Freezing one spin at a time: a lower bound for a nine-site piece of the triangular lattice in the Hubbard model

The sites, with one orbital each, lie on a triangular grid:

 1   2   3   4   5
   6       7
     8   9

The 11 nearest-neighbour bonds are 1–2–3–4–5, 8–9, 1–6, 2–6, 3–7, 4–7, 6–8 and 7–9. The Hamiltonian is H = −t Σ hᵢⱼ + Σ εᵢnᵢ + U Σ nᵢ↑nᵢ↓, where hᵢⱼ = Σσ (c†ᵢσ cⱼσ + h.c.) hops along a bond. Here t = 1 and U = 1, so energies are in units of t. The site energy εᵢ is −3 on site 6, and 0 elsewhere.

We bound E₀, the lowest energy of this finite lattice model with six electrons, from below using only 9×9 matrices.

Bounds are rounded outwards (lower ones down, upper ones up), unless marked “about”. Gaps and percentages come from the printed numbers.

The one-electron levels are −3.983, −2.371, −1.218, −0.604, 0.091, 0.475, 1.059, 1.700 and 1.850, so six free electrons close a shell below a gap of 0.614. Minimizing the one-body part and the interaction separately gives about −15.14. From above, the best determinant found gives −13.8590 and a Lanczos vector of spin 0 over 7056 determinants gives E₀ ≤ −13.9381, a correlation energy of 0.0791.

Every multiplet has a state with three electrons of each spin. Write H = H↑ + H↓, where H↑ has the up spins' one-body terms and half of the interaction. The down electrons don't move in H↑ (a Falicov–Kimball model), so its minimum is found by freezing them on three sites, raising those by 0.5, and filling the lowest three levels. H↓ has the same minimum. There are 84 patterns, and all were bounded in interval arithmetic in <0.01 s. These are the lowest eight and the highest two. A bond is cut if just one of its ends holds a frozen electron.

frozen on | equivalent patterns | bonds cut | moving electrons there | energy ≥
{1, 2, 5} | 1 | 4 | 0.34 | −7.3698
{1, 4, 5} | 1 | 4 | 0.39 | −7.3454
{1, 5, 8} | 1 | 5 | 0.42 | −7.3264
{1, 5, 7} | 1 | 6 | 0.44 | −7.3250
{1, 3, 5} | 1 | 6 | 0.45 | −7.3237
{2, 4, 5} | 1 | 5 | 0.49 | −7.2947
{1, 5, 9} | 1 | 5 | 0.50 | −7.2852
{2, 3, 5} | 1 | 5 | 0.51 | −7.2833
{6, 7, 9} | 1 | 6 | 1.31 | −6.8573
{6, 8, 9} | 1 | 3 | 1.38 | −6.8356

With {1, 2, 5} frozen, the filled levels are −3.900, −2.342 and −1.128, and the next is −0.299. Before rounding, the filled levels add up to the table's first energy, so E₀ ≥ 2×(−7.3698) = −14.7396. That closes 33% of the distance from −15.14 to the upper bound and leaves 1013% of the correlation energy.

Nothing yet makes the frozen and the moving electrons share one density, as the two spins do at Sᶻ = 0 in any multiplet. Adding Σ wᵢ(nᵢ↑ − nᵢ↓) to H↑ and subtracting it from H↓ leaves H unchanged, and keeps the halves mirror images. A moving electron now pays wᵢ and a frozen one −wᵢ. The table gives densities per spin and site for the pattern above, each rounded on its own, and tuned values of w, with w₁ = 0.

site | frozen | moving | trial state | w
1 | 1 | 0.11 | 0.19 | 0
2 | 1 | 0.18 | 0.27 | 0.04
3 | 0 | 0.34 | 0.32 | 0.07
4 | 0 | 0.32 | 0.31 | 0.07
5 | 1 | 0.05 | 0.08 | −0.05
6 | 0 | 0.80 | 0.73 | 0.3
7 | 0 | 0.34 | 0.33 | 0.08
8 | 0 | 0.36 | 0.36 | 0.09
9 | 0 | 0.49 | 0.41 | 0.11

lowest patterns now | bonds cut | filled levels' sum ≥ | Σw over the pattern | energy ≥
{4, 6, 9} | 8 | −6.5023 | 0.48 | −6.9823
{6, 7, 9} | 6 | −6.4922 | 0.49 | −6.9822
{4, 6, 8} | 6 | −6.5214 | 0.46 | −6.9814
{3, 6, 8} | 6 | −6.5205 | 0.46 | −6.9805
{2, 3, 8} | 6 | −6.7803 | 0.2 | −6.9803
{4, 5, 8} | 4 | −6.8699 | 0.11 | −6.9799

So E₀ ≥ 2×(−6.9823) = −13.9646, and the gap shrinks by 97%, to 34% of the correlation energy. For other U and electron numbers N the same steps give:

U | N | a lowest pattern at w = 0 | bonds cut | E₀ ≥ | with tuned w | E₀ ≤ (determinant)
−4 | 6 | {3, 6, 9} | 8 | −23.061 | −22.573 | −21.620
0.5 | 6 | {1, 2, 5} | 4 | −14.925 | −14.529 | −14.492
2 | 6 | {1, 2, 5} | 4 | −14.446 | −13.055 | −12.632
4 | 6 | {1, 2, 5} | 4 | −14.053 | −11.964 | −10.627
8 | 6 | {1, 2, 5} | 4 | −13.635 | −10.985 | −8.677
16 | 6 | {1, 2, 5} | 4 | −13.284 | −10.355 | −7.924
1 | 2 | {5} | 1 | −7.967 | −7.472 | −7.452
1 | 4 | {5, 8} | 3 | −12.616 | −11.929 | −11.878
1 | 8 | {1, 2, 7, 8} | 8 | −15.157 | −14.551 | −14.361
1 | 10 | {2, 3, 4, 7, 8} | 6 | −14.123 | −13.468 | −13.154
1 | 12 | {2, 3, 4, 7, 8, 9} | 4 | −11.756 | −11.256 | −11.083